Contact forces on a line: energy bounds for AAAAABB with masses 1 : 2

Particles on a continuous line, at zero total momentum, have H = Σpᵢ²/2mᵢ − Σgᵢⱼ δ(xᵢ − xⱼ), with ħ = 1, masses m_A = 1 and m_B = 2, and couplings g_AA = 1, g_AB = 4 and g_BB = 2. Like particles are bosons. Bound the bottom E of the spectrum of AAAAABB, and test its stability.

Bounds given as decimals are rounded outwards (lower ones down, upper ones up), and decimal values of ε down. Percentages come from the printed numbers.

Pairs. If the kinetic energy is shared out as Σaᵢⱼpᵢⱼ², with pᵢⱼ conjugate to xᵢ − xⱼ, each attractive pair contributes at least −g²/4a. With μ the reduced mass, the naive a = 1/(12μ) drops the pairs' overall motion, and Hall and Post's a = (mᵢ + mⱼ)/(2μΣm) does not. Their optimized version also mixes spectators' momenta into each pᵢⱼ (particles are numbered alphabetically). Percentages are gaps to the best upper bound, relative to its size.
The attractive pairs AA, AB and BB get a = (1/6, 1/8, 1/12) and E ≥ 10 × (−3/2) + 10 × (−32) − 12 = −347 (195%), or a = (2/9, 1/4, 2/9) and E ≥ 10 × (−9/8) + 10 × (−16) − 9/2 = −703/4 (50%). With p₁₂ = (p₁ − p₂)/2, p₁₆ = (p₁ − p₆)/2 − (3/13)(p₂ + p₃ + p₄ + p₅) − (7/39)p₇ and p₆₇ = (p₆ − p₇)/2, the shares can be a = (0.1046, 0.3456, 0.1448), rounded down, and E ≥ −146.6 (25%).

Orderings. Cut space into the orderings of the particles, and split each contact's g into shares y and y′ for the two orderings that meet there. In one ordering, give the particles numbers u that step up by y from left to right. Completing the squares |∂ᵢΨ + 2mᵢuᵢΨ|², with Σmu shifted to 0, absorbs those shares and leaves the energy ε = −2[Σmu² − (Σmu)²/Σm], so E ≥ min ε. One choice is y = g/2. Another is Barta's, 2mᵢuᵢ = −∂ᵢ ln ψ for ψ = exp(−Σκᵢⱼ|xᵢ − xⱼ|) with κ = μg, and then ε is ψ's local energy. Mirror images are counted together.
Here κ = 1/2 (AA), 8/3 (AB) and 2 (BB).
ordering | ε for y = g/2 | 2mu from ψ | its ε
AAAAABB | −553/9 | −22/3, −19/3, −16/3, −13/3, −10/3, 34/3, 46/3 | −167
AAAABAB | −1213/9 | −22/3, −19/3, −16/3, −13/3, 6, 2, 46/3 | −421/3
AAAABBA | −77 | −22/3, −19/3, −16/3, −13/3, 6, 10, 22/3 | −1183/9
AAABAAB | −132 | −22/3, −19/3, −16/3, 2/3, 1, 2, 46/3 | −1103/9
AAABABA | −1498/9 | −22/3, −19/3, −16/3, 2/3, 1, 10, 22/3 | −341/3
AAABBAA | −763/9 | −22/3, −19/3, −16/3, 2/3, 14/3, 19/3, 22/3 | −341/3
AABAAAB | −1093/9 | −22/3, −19/3, −14/3, 0, 1, 2, 46/3 | −341/3
AABAABA | −1378/9 | −22/3, −19/3, −14/3, 0, 1, 10, 22/3 | −943/9
AABABAA | −177 | −22/3, −19/3, −14/3, 0, 14/3, 19/3, 22/3 | −943/9
ABAAAAB | −928/9 | −22/3, −10, −1, 0, 1, 2, 46/3 | −341/3
ABAAABA | −132 | −22/3, −10, −1, 0, 1, 10, 22/3 | −943/9
BAAAAAB | −77 | −46/3, −2, −1, 0, 1, 2, 46/3 | −1103/9
Halving is limited by AABABAA, where u = (0, 1/2, 5/2, 9/2, 13/2, 17/2, 9) and E ≥ −2[1083/4 − (81/2)²/9] = −177 (51%). Barta's choice is limited by AAAAABB, and gives E ≥ −167 (42%).

Best shares. Maximizing min ε, with y + y′ ≥ g at each contact, is a convex problem, whose solution is rounded here. The last column compares its multipliers with the orderings' probabilities in the best one-term trial state, each rounded so that they add up to 1.
ordering | y | ε | probability
AAAAABB | 0.5, 0.5, 0.5, 0.5, 3.494, 1 | −117.9 | 0.053 / 0.042
AAAABAB | 0.5, 0.5, 0.5, 2.84, 0.506, 2.14 | −117.9 | 0.067 / 0.059
AAAABBA | 0.5, 0.5, 0.5, 3.125, 1, 1.86 | −117.9 | 0.120 / 0.116
AAABAAB | 0.5, 0.5, 2.266, 1.16, 0.5, 2.344 | −117.9 | 0.073 / 0.068
AAABABA | 0.5, 0.5, 2.481, 0.875, 1.702, 1.656 | −117.9 | 0.133 / 0.134
AAABBAA | 0.5, 0.5, 2.722, 1, 2.298, 0.5 | −117.9 | 0.165 / 0.173
AABAAAB | 0.5, 1.74, 1.734, 0.5, 0.5, 2.497 | −117.9 | 0.068 / 0.068
AABAABA | 0.5, 1.905, 1.519, 0.5, 1.918, 1.503 | −117.9 | 0.127 / 0.134
AABABAA | 0.5, 2.082, 1.278, 1.278, 2.082, 0.5 | −117.9 | 0.080 / 0.087
ABAAAAB | 1.244, 2.26, 0.5, 0.5, 0.5, 2.628 | −117.9 | 0.052 / 0.053
ABAAABA | 1.372, 2.095, 0.5, 0.5, 2.095, 1.372 | −117.9 | 0.049 / 0.052
BAAAAAB | 2.756, 0.5, 0.5, 0.5, 0.5, 2.756 | −117.9 | 0.013 / 0.014
So E ≥ −117.9, and with six decimals in y, E ≥ −117.84 (0.35%, 0.1 s).

Upper bounds. The state exp(−Σ c × gap between neighbours) is continuous if each rate c depends only on the two groups that the gap separates, and an ordering then has weight Π1/c, as does its mirror image.
Barta's ψ has c = 22/3 (A|AAAABB), 46/3 (B|AAAAAB), 41/3 (AA|AAABB), 52/3 (AB|AAAAB), 80/3 (BB|AAAAA), 19 (AAA|AABB), 55/3 (AAB|AAAB) and 70/3 (ABB|AAAA), and the weighted mean of its ε gives E ≤ −116.9. Rates (7.6, 15, 14, 18, 25, 19, 19, 22) give −117.14, and a sum of six such terms gives −117.43 (12 s).

Result. The same method bounds the fragments, whose energies are the break-up thresholds. For the whole cluster, −117.84 ≤ E ≤ −117.43. The thresholds obey E(AAAABB) ≥ −86.27, E(AAABB) + E(AA) ≥ −59.27, E(AAAAAB) ≥ −47.70 and E(AAAAB) + E(AB) ≥ −38.82, and the rest are no lower than the last, so AAAAABB is stable by at least 31.